A one-dimensional cluster A₄B with contact forces

The real line holds four bosons A of mass 4 and one particle B of mass 9. H = Σpᵢ²/2mᵢ + Σgᵢⱼδ(xᵢ − xⱼ) over ten pairs (ħ = 1), where g(AA) = −2 and g(AB) = −3. Is A₄B stable, and where is the bottom E of its spectrum?

Decimal bounds, including those on the margin of stability, are rounded outwards (lower ones down, upper ones up). Percentages come from the printed bounds.

A pair of reduced mass μ has the cusp exp(−κ|x|), with κ = −μg: κ(AA) = 2 × 2 = 4 and κ(AB) = 3 × 36/13 = 108/13. So A₂ is bound at −½ × 4 × 2 = −4 and AB is bound at −½ × 108/13 × 3 = −162/13.

Hall–Post: the internal kinetic energy is the sum of the pairs' relative ones with weights (mᵢ + mⱼ)/25, and each weight divides that pair's energy. That gives E ≥ −6 × 4/(8/25) − 4 × (162/13)/(13/25) = −28875/169 ≥ −170.8580.

Barta: E is at least the least Hψ/ψ of any positive ψ. The product ψ of the ten cusps cancels every δ, and decays in each gap at the rate a = Σκ of the pairs spanning it. With vᵢ = −∂ᵢ ln ψ/mᵢ, the three orderings up to reflection have
ordering | a | v | Hψ/ψ = −Σ½mv² | probability
AAAAB | 264/13, 424/13, 480/13, 432/13 | −66/13, −40/13, −14/13, 12/13, 48/13 | −8712/169 − 3200/169 − 392/169 − 288/169 − 10368/169 = −22960/169 | 583/2077
AAABA | 264/13, 424/13, 480/13, 264/13 | −66/13, −40/13, −14/13, 24/13, 66/13 | −8712/169 − 3200/169 − 392/169 − 2592/169 − 8712/169 = −1816/13 | 954/2077
AABAA | 264/13, 424/13, 424/13, 264/13 | −66/13, −40/13, 0, 40/13, 66/13 | −8712/169 − 3200/169 − 3200/169 − 8712/169 = −23824/169 | 540/2077
The least value, in AABAA, proves E ≥ −23824/169 ≥ −140.9705. The probabilities go as 1/Πa, halved for AABAA with no separate mirror image, and averaging gives E ≤ −121024/871 ≤ −138.9483.

The v need not be a gradient. Squaring ∂ᵢ + mᵢvᵢ proves E ≥ −max Σ½mv² whenever the separation speeds of two neighbours, before and after their exchange, add up to at least −2g: 4 for AA and 6 for AB. The optimum rounds to this, with v reversed and negated in mirror images.
ordering | v | Σ½mv²
AAAAB | −5.11, −3.11, −1.11, 0.89, 3.75 | 138.89805
AAABA | −5.08, −3.08, −1.08, 1.87, 5.01 | 138.85465
AABAA | −5.05, −3.05, 0, 3.05, 5.05 | 139.22
In AAABA, for instance, AA has 2 × 2 = 4, AB has 2.95 + 3.05 = 6 with AABAA and BA has 3.14 + 2.86 = 6 with AAAAB. Hence E ≥ −139.22.

For an upper bound, let the rate in a gap depend freely on the two groups that it separates: a = 20.2 for A–A₃B, 33.5 for B–A₄, 32.6 for A₂–A₂B and 37 for AB–A₃.
ordering | probability | v | Σ½mv² | contacts Σga
AAAAB | 0.2778 | −5.05, −3.1, −1.1, 0.875, 67/18 | 136.5 | −40.4 − 65.2 − 74 − 100.5 = −280.1
AAABA | 0.4607 | −5.05, −3.1, −1.1, 28/15, 5.05 | 139.3 | −40.4 − 65.2 − 111 − 60.6 = −277.2
AABAA | 0.2615 | −5.05, −3.1, 0, 3.1, 5.05 | 140.5 | −40.4 − 97.8 − 97.8 − 40.4 = −276.4
The unrounded entries give E ≤ −138.9533, and sums of 3, 8 and 24 such functions, with identical particles told apart and then symmetrized, give −138.9550, −138.9571 and −138.9579 (2.9 s).

Against E ≤ −138.9579, relative gaps are 23% for Hall–Post, 1.4% for Barta and 0.0035% for the unrounded v, whose bound is −138.9628 (7 ms). Uncertified, the optimum's multipliers (and the trial state) give probability 0.462 (0.461) to AAABA, 0.274 (0.277) to AAAAB and 0.264 (0.262) to AABAA, while ⟨δ⟩ is 10.00 (9.99) for AA and 13.17 (13.17) for AB.

The same bound on the fragments gives thresholds of at least −77.9434 for A + A₃B, at least −41.1096 for A₂ + A₂B, −40 for B + A₄ and −370/13 for AB + A₃. So A₄B is stable, by at least 61.0145, or about 44% of |E|.